Spin-3/2 Ising model on the hyperkagome lattice, with J₁, J₂, h and D

The infinite hyperkagome lattice has sites (1,−1,−1), (2,0,−1), (−1,1,−1), (1,0,0), (0,1,0), (−1,2,0), (−1,−1,1), (0,0,1), (2,2,1), (0,−1,2), (2,1,2), (1,2,2), repeated with periods (4,0,0), (0,4,0) and (0,0,4), with metric R² = x² + y² + z². Each site has a doubled spin S = ±1 or ±3, and H = Σ J SᵢSⱼ + Σ D Sᵢ² − Σ h Sᵢ, counting each pair once, with couplings labelled by symmetry class.

class | R² | example | pairs per site
1 | 2 | (1,0,0) to (0,1,0) | 2
2 | 6 | (2,0,−1) to (0,1,0) | 2

Bound the ground-state energy per site, E₀, for (J₁, J₂, h, D) = (3, 1, 17, 4), (3, −1, 35, 4), (−8, 5, 5, 1) and (6, −1, 6, 3).

With spatial averages M = ⟨S⟩, Q = ⟨S²⟩ and C = ⟨SᵢSⱼ⟩, the energy per site is E = 2J₁C₁ + 2J₂C₂ − hM + DQ. An inequality that holds in every state of a small cluster can be averaged over all the cluster's symmetry images. That makes it a linear constraint on these moments in any configuration, periodic or not. Below, a, b, c, … are the values on a cluster's sites, in order, and brackets give the classes of their pairs. Each step adds a constraint that the last optimum violates, and minimizes E again. The steps were picked from a wider search, with the final certificate known.

For (3, 1, 17, 4), E = −17M + 4Q + 6C₁ + 2C₂. Term by term, E ≥ −119 at the moments (M, Q, C₁, C₂) = (3, 1, −9, −9).
On the site a (1,0,0), ⟨(a−2)²⟩ = 4 − 4M + Q ≥ 1, as the sum is odd, so L₁ = 3 − 4M + Q ≥ 0. It was −8 at the last optimum; now linear programming gives E ≥ −87 at (3, 9, −9, −9).
On (1,0,0), (0,1,0) [in class 1], (a+b−1)² ≥ 1 gives L₂ = −2M + Q + C₁ ≥ 0. It was −6; now E ≥ −51 at (3, 9, −3, −9).
On (2,0,−1), (0,1,0) [in class 2], (a+b−1)² ≥ 1 gives L₃ = −2M + Q + C₂ ≥ 0. It was −6; now E ≥ −39 at (3, 9, −3, −3).
On the sites of L₃, (a+b−3)² ≥ 1 gives L₄ = 4 − 6M + Q + C₂ ≥ 0. It was −8; now E ≥ −37 at (1, 9, −7, −7).
On the equilateral triangle a (1,0,0), b (0,1,0), c (0,0,1) [all pairs in class 1], (a+b+c−2)² ≥ 1 gives L₅ = 1 − 4M + Q + 2C₁ ≥ 0. It was −8; now E ≥ −13 at (1, 9, −3, −7).
On (2,0,−1), (1,0,0), (0,1,0) [ab, bc in class 1; ac in 2], (a+b+c−2)² ≥ 1 gives L₆ = 3 − 12M + 3Q + 4C₁ + 2C₂ ≥ 0. It was −8; now E ≥ −6 at (2, 9, −1, −1).
On the sites of L₅, (a+b+c−4)² ≥ 1 gives L₇ = 5 − 8M + Q + 2C₁ ≥ 0. It was −4; now E ≥ −5 at (1, 1, 1, 1).
The certificate is E + 5 = (3/4)L₅ + L₆ + (1/4)L₇, in which no term is negative. From above, a search of periodic cells suggests S = +1 everywhere. Per cell SᵢSⱼ sums to 24 over 24 and 24 over 24 pairs, which matches the optimum, so E₀ = −5.
Relative to the ordering energy (a uniformly random configuration’s energy minus this one’s), 20 + 5 = 25, the gap went 456%, 328%, 184%, 136%, 128%, 32%, 4.0%, 0, and dropping one constraint reopens it to 20% (L₅), 32% (L₆) or 4.0% (L₇). For general couplings the multipliers are 2D − 2J₁ − 2J₂ on L₄, (16D − 8J₁ − 20J₂ − h)/4 on L₅, J₁ + 2J₂ − D on L₆ and (4J₁ + 4J₂ + h − 8D)/4 on L₇. Varying h alone, the proof holds for 16 ≤ h ≤ 20.

For (3, −1, 35, 4), E = −35M + 4Q + 6C₁ − 2C₂. With L₁ to L₇, E ≥ −57 at (3, 9, 5, 9).
On the sites of L₂, −3a − 3b + ab ≥ −9 in all 4² states, so L₈ = 9 − 6M + C₁ ≥ 0. It was −4; now E ≥ −50 at (2, 5, 3, 9).
On the sites of L₃, (a−b+1)² ≥ 1 gives L₉ = Q − C₂ ≥ 0. It was −4; now E ≥ −42 at (2, 5, 3, 5).
On the sites of L₅, (a+b+c−6)² ≥ 1 gives L₁₀ = 35 − 36M + 3Q + 6C₁ ≥ 0. It was −4; now E ≥ −119/3 at (5/3, 19/3, 1, 19/3).
The certificate is E + 119/3 = (1/4)L₇ + 2L₈ + 2L₉ + (7/12)L₁₀. Take S = −1 where 2x + z ≡ 0, 3 mod 4; otherwise S = +3 (12-site cell). Per cell SᵢSⱼ sums to 24 over 24 and 152 over 24 pairs, which matches the optimum, so E₀ = −119/3.
Relative to the ordering energy, 20 + 119/3 = 179/3, the gap went 29%, 17%, 3.9%, 0, and dropping one constraint reopens it to 0.56% (L₇), 4.5% (L₈), 13% (L₉) or 3.9% (L₁₀). As M = 5/3 + (1/4)L₇ − (1/12)L₁₀, any configuration within ε of E₀ has 5/3 − (1/7)ε ≤ M ≤ 5/3 + ε.

For (−8, 5, 5, 1), E = −5M + Q − 16C₁ + 10C₂. With L₁ to L₁₀, E ≥ −225 at (0, 9, 9, −9).
On the sites of L₆, (a−b+c)² ≥ 1 gives L₁₁ = −1 + 3Q − 4C₁ + 2C₂ ≥ 0. It was −28; now E ≥ −114 at (1, 9, 3, −7).
On the sites of L₃, −3a − 3b + ab ≥ −9 in all 4² states, so L₁₂ = 9 − 6M + C₂ ≥ 0. It was −4; now E ≥ −113 at (0, 9, 2, −9).
On the sites of L₆, (2a−b+2c)² ≥ 1 gives L₁₃ = −1 + 9Q − 8C₁ + 8C₂ ≥ 0. It was −8; now E ≥ −332/3 at (1/3, 9, 3, −7).
On the sites of L₆, −ab + ac − bc ≥ −9 in all 4³ states, so L₁₄ = 9 − 2C₁ + C₂ ≥ 0. It was −4; now E ≥ −81 at (0, 9, 0, −9).
The certificate is E + 81 = (7/4)L₃ + (1/4)L₁₂ + 8L₁₄ + (3/4)(9 − Q). Take S = −3 at (1,0,0), (0,0,1), (2,2,1), (3,3,1), (2,1,2), (2,0,3); otherwise S = +3, with periods (4,0,0), (0,4,0), (0,0,4) (12-site cell). Per cell SᵢSⱼ sums to 0 over 24 and −216 over 24 pairs, which matches the optimum, so E₀ = −81.
Relative to the ordering energy, 5 + 81 = 86, the gap went 167%, 38%, 37%, 34%, 0, and dropping one constraint reopens it to 1.0% (L₃), 1.2% (L₁₂) or 34% (L₁₄). For general couplings the multipliers are (6J₁ + 12J₂ − h)/4 on L₃, (h − 2J₁ − 4J₂)/4 on L₁₂, −J₁ on L₁₄ and (6J₁ + 12J₂ − h − 4D)/4 on (9 − Q). Varying h alone, the proof holds for 4 ≤ h ≤ 8.

For (6, −1, 6, 3), E = −6M + 3Q + 12C₁ − 2C₂. With L₁ to L₁₄, E ≥ −87 at (−2, 9, −9, 9).
On the sites of L₅, (a+b+c)² ≥ 1 gives L₁₅ = −1 + 3Q + 6C₁ ≥ 0. It was −28; now E ≥ −45 at (1/3, 9, −13/3, 9).
On the sites of L₅, ab + ac + bc ≥ −9 in all 4³ states, so L₁₆ = 3 + C₁ ≥ 0. It was −4/3; now E ≥ −33 at (1, 9, −3, 9).
The certificate is E + 33 = (3/2)L₅ + 2L₉ + 9L₁₆ + (1/2)(9 − Q). Take S = −3 where 2x + z ≡ 0, 3 mod 4; otherwise S = +3 (12-site cell). Per cell SᵢSⱼ sums to −72 over 24 and 216 over 24 pairs, which matches the optimum, so E₀ = −33.
Relative to the ordering energy, 15 + 33 = 48, the gap went 113%, 25%, 0, and dropping one constraint reopens it to 1.4% (L₅), 8.3% (L₉) or 25% (L₁₆). As M = 1 − (1/4)L₅ + (1/2)L₁₆ − (1/4)(9 − Q), any configuration within ε of E₀ has 1 − (1/2)ε ≤ M ≤ 1 + (1/18)ε.

The searches whose results were kept took 0.3 s.